Ground-state bootstrap of a soft mode with two components

On the whole of ℝ², with ħ = 1, H = ½(p_x² + p_y²) + V and
  V = −0.5(x² + y²) + 0.1(x² + y²)² + 0.5(x² + y²)³ + 0.25xy.
Bound the ground energy E₀ on both sides.

Bounds, including derived ones, are rounded outwards (lower ones down, upper ones up). Widths, growth factors and percentages come from the printed numbers, and keep two significant digits.

Expanded, V = 0.5x⁶ + 1.5x⁴y² + 1.5x²y⁴ + 0.5y⁶ + 0.1x⁴ + 0.2x²y² + 0.1y⁴ − 0.5x² + 0.25xy − 0.5y². The ground state is invariant under (x, y) → (−x, −y) and (x, y) → (y, x). The partial derivatives of V are
  V_x = 3x⁵ + 6x³y² + 3xy⁴ + 0.4x³ + 0.4xy² − x + 0.25y
  V_y = 3x⁴y + 6x²y³ + 3y⁵ + 0.4x²y + 0.4y³ + 0.25x − y
Stationarity, ⟨[H, O]⟩ = 0, gives
  O = xp_x: ⟨p_x²⟩ = 3⟨x⁶⟩ + 6⟨x⁴y²⟩ + 3⟨x²y⁴⟩ + 0.4⟨x⁴⟩ + 0.4⟨x²y²⟩ − ⟨x²⟩ + 0.25⟨xy⟩
So E₀ = ⟨ε⟩, with ε = 2x⁶ + 6x⁴y² + 6x²y⁴ + 2y⁶ + 0.3x⁴ + 0.6x²y² + 0.3y⁴ − x² + 0.5xy − y².

Every state has ⟨O†O⟩ ≥ 0, and the ground state also has ⟨O†[H, O]⟩ ≥ 0, as O cannot lower its energy. For O = ∂_x + W, with a polynomial W, these are ⟨P⟩ ≥ 0 and ⟨N⟩ ≥ 0, where
  P = xV_x + W² − W_x, N = ½V_xx − 2WV_x + 0.5|∇W|², and likewise in the other variables.

From below:
  O = ∂_x + x + 0.1y + 0.68x³ − 0.02x²y + 0.68xy² − 0.05y³: P₁ = 3.4624x⁶ − 0.0272x⁵y + 6.9252x⁴y² − 0.0952x³y³ + 3.4644x²y⁴ − 0.068xy⁵ + 0.0025y⁶ + 1.76x⁴ + 0.096x³y + 1.756x²y² + 0.036xy³ − 0.01y⁴ − 2.04x² + 0.49xy − 0.67y² − 1
  O = ∂_y + 0.1x + y − 0.05x³ + 0.68x²y − 0.02xy² + 0.68y³: P₂ = 0.0025x⁶ − 0.068x⁵y + 3.4644x⁴y² − 0.0952x³y³ + 6.9252x²y⁴ − 0.0272xy⁵ + 3.4624y⁶ − 0.01x⁴ + 0.036x³y + 1.756x²y² + 0.096xy³ + 1.76y⁴ − 0.67x² + 0.49xy − 2.04y² − 1
  ε − 0.51P₁ − 0.51P₂ = 0.232901x⁶ + 0.048552x⁵y + 0.701304x⁴y² + 0.097104x³y³ + 0.701304x²y⁴ + 0.048552xy⁵ + 0.232901y⁶ − 0.5925x⁴ − 0.06732x³y − 1.19112x²y² − 0.06732xy³ − 0.5925y⁴ + 0.3821x² + 0.0002xy + 0.3821y² + 1.02
This equals 1.02 + vᵀGv, where the positive pivots of G's Gaussian elimination show that it is a sum of squares:
  v = (y³, xy², x²y, x³, y, x), G = [0.232901, 0.024276, 0.228, 0.0005, −0.29625, 0.0002; 0.024276, 0.245304, 0.048052, 0.228, −0.03386, −0.298; 0.228, 0.048052, 0.245304, 0.024276, −0.29756, −0.034; 0.0005, 0.228, 0.024276, 0.232901, 0.00034, −0.29625; −0.29625, −0.03386, −0.29756, 0.00034, 0.3821, 0.0001; 0.0002, −0.298, −0.034, −0.29625, 0.0001, 0.3821], pivots ≈ 0.23, 0.24, 0.020, 0.019, 0.0017, 2.1×10⁻⁴
Hence E₀ ≥ 1.02.

From above:
  O = ∂_x + 3.2x: N₃ = −19.2x⁶ − 38.4x⁴y² − 19.2x²y⁴ + 4.94x⁴ + 6.44x²y² + 1.5y⁴ + 7x² − 1.6xy + 0.2y² + 4.62
  O = ∂_y + 3.2y: N₄ = −19.2x⁴y² − 38.4x²y⁴ − 19.2y⁶ + 1.5x⁴ + 6.44x²y² + 4.94y⁴ + 0.2x² − 1.6xy + 7y² + 4.62
  −ε − 0.15N₃ − 0.15N₄ = 0.88x⁶ + 2.64x⁴y² + 2.64x²y⁴ + 0.88y⁶ − 1.266x⁴ − 2.532x²y² − 1.266y⁴ − 0.08x² − 0.02xy − 0.08y² − 1.386
This equals −1.9 + Σ vᵀGv:
  v = (y², x², 1), G = [0.488, 0.48, −0.4825; 0.48, 0.488, −0.4825; −0.4825, −0.4825, 0.514], pivots ≈ 0.49, 0.016, 0.033
  v = (y³, xy², x²y, x³, y, x), G = [0.88, 0, 0.86, −0.006, −0.877, 0.009; 0, 0.92, 0.006, 0.86, −0.009, −0.873; 0.86, 0.006, 0.92, 0, −0.873, −0.009; −0.006, 0.86, 0, 0.88, 0.009, −0.877; −0.877, −0.009, −0.873, 0.009, 0.885, −0.01; 0.009, −0.873, −0.009, −0.877, −0.01, 0.885], pivots ≈ 0.88, 0.92, 0.080, 0.076, 0.0060, 0.0047
Hence E₀ ≤ 1.9.

Give weight 1 to x and y and weight 3 to each momentum. Both conditions, for all O up to a total weight, and stationarity, for products of two such O, form a semidefinite program in the moments. Its least and greatest ⟨H⟩ bound E₀, and its duals are checked exactly. The width between the bounds is relative to the zero-point energy, E₀ − min V ≈ 1.31.

constraints | free moments | lower | upper | width | seconds
⟨V⟩ with position moments only | 9 | −0.2314 | none | — | 0.02
weight 3, without ⟨O†[H, O]⟩ ≥ 0 | 9 | 1.025 | none | — | 0.03
weight 3 (12 operators) | 12 | 1.025 | 1.55 | 0.40 | 0.05
weight 4 (21 operators) | 21 | 1.055 | 1.0916 | 0.028 | 0.09
weight 5 (33 operators) | 31 | 1.0802 | 1.0827 | 0.0019 | 0.1
weight 6 (51 operators) | 42 | 1.081504 | 1.081566 | 4.7×10⁻⁵ | 0.3
weight 7 (75 operators) | 57 | 1.08154126 | 1.08154128 | 1.5×10⁻⁸ | 0.8

Trial states give E₀ ≤ 1.105 (Hartree product) and E₀ ≤ 1.08154127 (44 oscillator states a variable). The bootstrap's upper bound passes the first at weight 4.

With constraints left out at weight 5, each bound's distance from the opposite end of the best interval, [1.08154126, 1.08154127], grows by the factor in brackets:

restriction | lower | upper
momenta appear in no product | 1.0747 (×5.1) | 1.55 (×400)
no O above weight 3 mixes variables | 1.064 (×13) | 1.27 (×160)
⟨O†O⟩ only without momenta | 0.50 (×430) | 1.19 (×94)
⟨O†[H, O]⟩ ≥ 0 only to weight 4, stationarity kept | 1.0802 (×1.0) | 1.0914 (×8.5)
⟨O†O⟩ only to weight 4 | 1.061 (×15) | 1.0892 (×6.6)

The same constraints bound other means. The further columns are uncertified.

mean of | certified at weight 5 | a loose optimum at weight 3, without ⟨O†[H, O]⟩ ≥ 0 | Hartree product state
x² | [0.2833, 0.2846] | 0.28 | 0.28
xy | [−0.00904, −0.00876] | −0.0068 | 0 within 10⁻⁴
x⁴ | [0.2096, 0.2112] | 0.23 | 0.20
p_x² | [0.9394, 0.9411] | 0.89 | 0.95

O = x − y − 0.11x³ + 0.12x²y − 0.12xy² + 0.11y³ has zero mean, ⟨O[H, O]⟩ ≤ 0.7775 and ⟨O²⟩ ≥ 0.4631, so E₁ − E₀ ≤ 1.679 (diagonalization gives 1.674). The variance of x is at least 0.283, so the dipole sum rule makes its polarizability at least 4 × 0.283² ≥ 0.320. A Gaussian with variances 0.25 and 0.25 gives E₀ ≤ 1.1750, above the best upper bound by 7.1% of the zero-point energy.